Blume–Emery–Griffiths model on the square-octagon lattice, with J₁, J₂, J₃, K₁ and D

The infinite square-octagon lattice consists of the integer points (x, y) with exactly one coordinate divisible by 3, with metric R² = x² + y². Each site has a spin S = 0 or ±1, and H = Σ J SᵢSⱼ + Σ K Sᵢ²Sⱼ² + Σ D Sᵢ², counting each pair once, with couplings labelled by symmetry class.

class | R² | example | pairs per site
1 | 1 | (1,0) to (2,0) | 1/2
2 | 2 | (1,0) to (0,1) | 1
3 | 4 | (−1,0) to (1,0) | 1/2

Bound the ground-state energy per site, E₀, for (J₁, J₂, J₃, K₁, D) = (20, −2, −1, 22, 2), (3, 1, −1, 2, 1), (−6, 1, 3, 2, 1) and (3, −2, 1, −2, 1).

With spatial averages Q = ⟨S²⟩, C = ⟨SᵢSⱼ⟩ and X = ⟨Sᵢ²Sⱼ²⟩, the energy per site is E = (1/2)J₁C₁ + J₂C₂ + (1/2)J₃C₃ + (1/2)K₁X₁ + DQ. An inequality that holds in every state of a small cluster can be averaged over all the cluster's symmetry images. That makes it a linear constraint on these moments in any configuration, periodic or not. Below, a, b, c, … are the values on a cluster's sites, in order, and brackets give the classes of their pairs. Each step adds a constraint that the last optimum violates, and minimizes E again. The steps were picked from a wider search, with the final certificate known.

For (20, −2, −1, 22, 2), E = 2Q + 10C₁ − 2C₂ − (1/2)C₃ + 11X₁. Term by term, E ≥ −25/2 at the moments (Q, C₁, C₂, C₃, X₁) = (0, −1, 1, 1, 0).
On the pair a (1,0), b (0,1) [in class 2], the integer N = a−b has ⟨N⟩ = 0 and ⟨N²⟩ = 2Q − 2C₂, so N(N−1) ≥ 0 gives L₁ = Q − C₂ ≥ 0. It was −1 at the last optimum; now linear programming gives E ≥ −21/2 at (0, −1, 0, 1, 0).
On (−1,0), (1,0) [in class 3], (b−a)(b−a−1) ≥ 0 gives L₂ = Q − C₃ ≥ 0. It was −1, but (1, −1, 1, 1, 0) still reaches −21/2.
On (1,0), (2,0) [in class 1], ab + a²b² ≥ 0 in all 3² states, so L₃ = C₁ + X₁ ≥ 0. It was −1; now E ≥ −1/2 at (1, 0, 1, 1, 0).
On the sites of L₃, −a² − b² + a²b² ≥ −1 in all 3² states, so L₄ = 1 − 2Q + X₁ ≥ 0. It was −1; now E ≥ −1/4 at (1/2, 0, 1/2, 1/2, 0).
The certificate is E + 1/4 = 2L₁ + (1/2)L₂ + 10L₃ + (1/4)L₄ + (3/4)X₁, in which no term is negative. From above, a search of periodic cells suggests S = −1 where x + y ≡ 0 mod 2; otherwise S = 0 (8-site cell). Per cell SᵢSⱼ sums to 0 over 4, 4 over 8 and 2 over 4 pairs, which matches the optimum, so E₀ = −1/4.
Relative to the ordering energy (a uniformly random configuration’s energy minus this one’s), 56/9 + 1/4 = 233/36, the gap went 189%, 158%, 158%, 3.9%, 0, and dropping one constraint reopens it to 27% (L₁), 3.9% (L₂), 155% (L₃) or 3.9% (L₄). For general couplings the multipliers are −J₂ on L₁, −J₃/2 on L₂, J₁/2 on L₃, (−2J₂ − J₃ − 2D)/4 on L₄ and (2J₂ + J₃ + 2K₁ + 2D − 2J₁)/4 on X₁. Varying J₂ alone, the proof holds for −7/2 ≤ J₂ ≤ −3/2. Below −7/2 the structure is beaten by S = −1 where x + y ≡ 0 mod 2; otherwise S = +1 (8-site cell), with moments (1, −1, 1, 1, 1). Above −3/2 it is beaten by S = 0 everywhere, with moments (0, 0, 0, 0, 0).

For (3, 1, −1, 2, 1), E = Q + (3/2)C₁ + C₂ − (1/2)C₃ + X₁. With L₁ to L₄, E ≥ −3/2 at (0, −1, −1, 0, 1).
On the sites of L₁, a² + b² + 2ab ≥ 0 in all 3² states, so L₅ = Q + C₂ ≥ 0. It was −1; now E ≥ −1 at (1, −1, −1, 1, 1).
The certificate is E + 1 = (1/2)L₂ + L₃ + (1/2)L₅ + (1/2)(1 + C₁) + (1/2)(1 + C₂). Take S = −1 where 3x + y ≡ 0, 1, 5 mod 6; otherwise S = +1 (8-site cell). Per cell SᵢSⱼ sums to −4 over 4, −8 over 8 and 4 over 4 pairs, which matches the optimum, so E₀ = −1.
Relative to the ordering energy, 10/9 + 1 = 19/9, the gap went 24%, 0, and dropping one constraint reopens it to 36% (L₃) or 24% (L₅). Dropping just L₂ costs nothing. For general couplings the multipliers are −J₃/2 on L₂, K₁/2 on L₃, (J₃ + 2D)/2 on L₅, (J₁ − K₁)/2 on (1 + C₁) and (2J₂ − J₃ − 2D)/2 on (1 + C₂). Varying D alone, the proof holds for 1/2 ≤ D ≤ 3/2.

For (−6, 1, 3, 2, 1), E = Q − 3C₁ + C₂ + (3/2)C₃ + X₁. With L₁ to L₅, E ≥ −9/2 at (0, 1, 0, −1, 0).
On the sites of L₃, (a−b)(a−b−1) ≥ 0 gives L₆ = Q − C₁ ≥ 0. It was −1; now E ≥ −7/2 at (1, 1, −1, −1, 1).
On the right triangle a (−1,0), b (1,0), c (0,1) [ac, bc in class 2; ab in 3], a² + b² + 2ab + ac + bc ≥ 0 in all 3³ states, so L₇ = Q + C₂ + C₃ ≥ 0. It was −1; now E ≥ −5/2 at (1, 1, 0, −1, 1).
The certificate is E + 5/2 = L₄ + 2L₆ + L₇ + (1 − C₁) + (1/2)(1 + C₃). Take S = −1 where x − y ≡ 1, 2 mod 6; otherwise S = +1 (8-site cell). Per cell SᵢSⱼ sums to 4 over 4, 0 over 8 and −4 over 4 pairs, which matches the optimum, so E₀ = −5/2.
Relative to the ordering energy, 10/9 + 5/2 = 65/18, the gap went 55%, 28%, 0, and dropping one constraint reopens it to 28% (L₄), 28% (L₆) or 28% (L₇). The simpler choice of S = −1 where x ≡ 0 mod 3; otherwise S = +1 (4-site cell) has moments (1, 1, −1, 1, 1), so the certificate's nonzero terms are L₇ = 1 and 1 + C₃ = 2, and it lies 1 + (1/2)·2 = 2 above the lower bound.

For (3, −2, 1, −2, 1), E = Q + (3/2)C₁ − 2C₂ + (1/2)C₃ − X₁. With L₁ to L₇, E ≥ −4 at (1, −1, 1, −1, 1).
On the sites of L₇, (2c−a−b)(2c−a−b−1) ≥ 0 gives L₈ = 3Q − 4C₂ + C₃ ≥ 0. It was −2; now E ≥ −3 at (1, −1, 1, 1, 1).
The certificate is E + 3 = (1/2)L₈ + (1/2)(1 − Q) + (3/2)(1 + C₁) + (1 − X₁). Take S = −1 where x + y ≡ 0 mod 2; otherwise S = +1 (8-site cell). Per cell SᵢSⱼ sums to −4 over 4, 8 over 8 and 4 over 4 pairs, which matches the optimum, so E₀ = −3.
Relative to the ordering energy, 2/9 + 3 = 29/9, the gap went 31%, 0, and dropping one constraint reopens it to 31% (L₈). The simpler choice of S = −1 where x − y ≡ 1 mod 3; otherwise S = +1 (4-site cell) has moments (1, −1, 0, −1, 1), so the certificate's nonzero term is L₈ = 2, and it lies (1/2)·2 = 1 above the lower bound.

The searches whose results were kept took 0.02 s, with candidate clusters and inequalities already listed.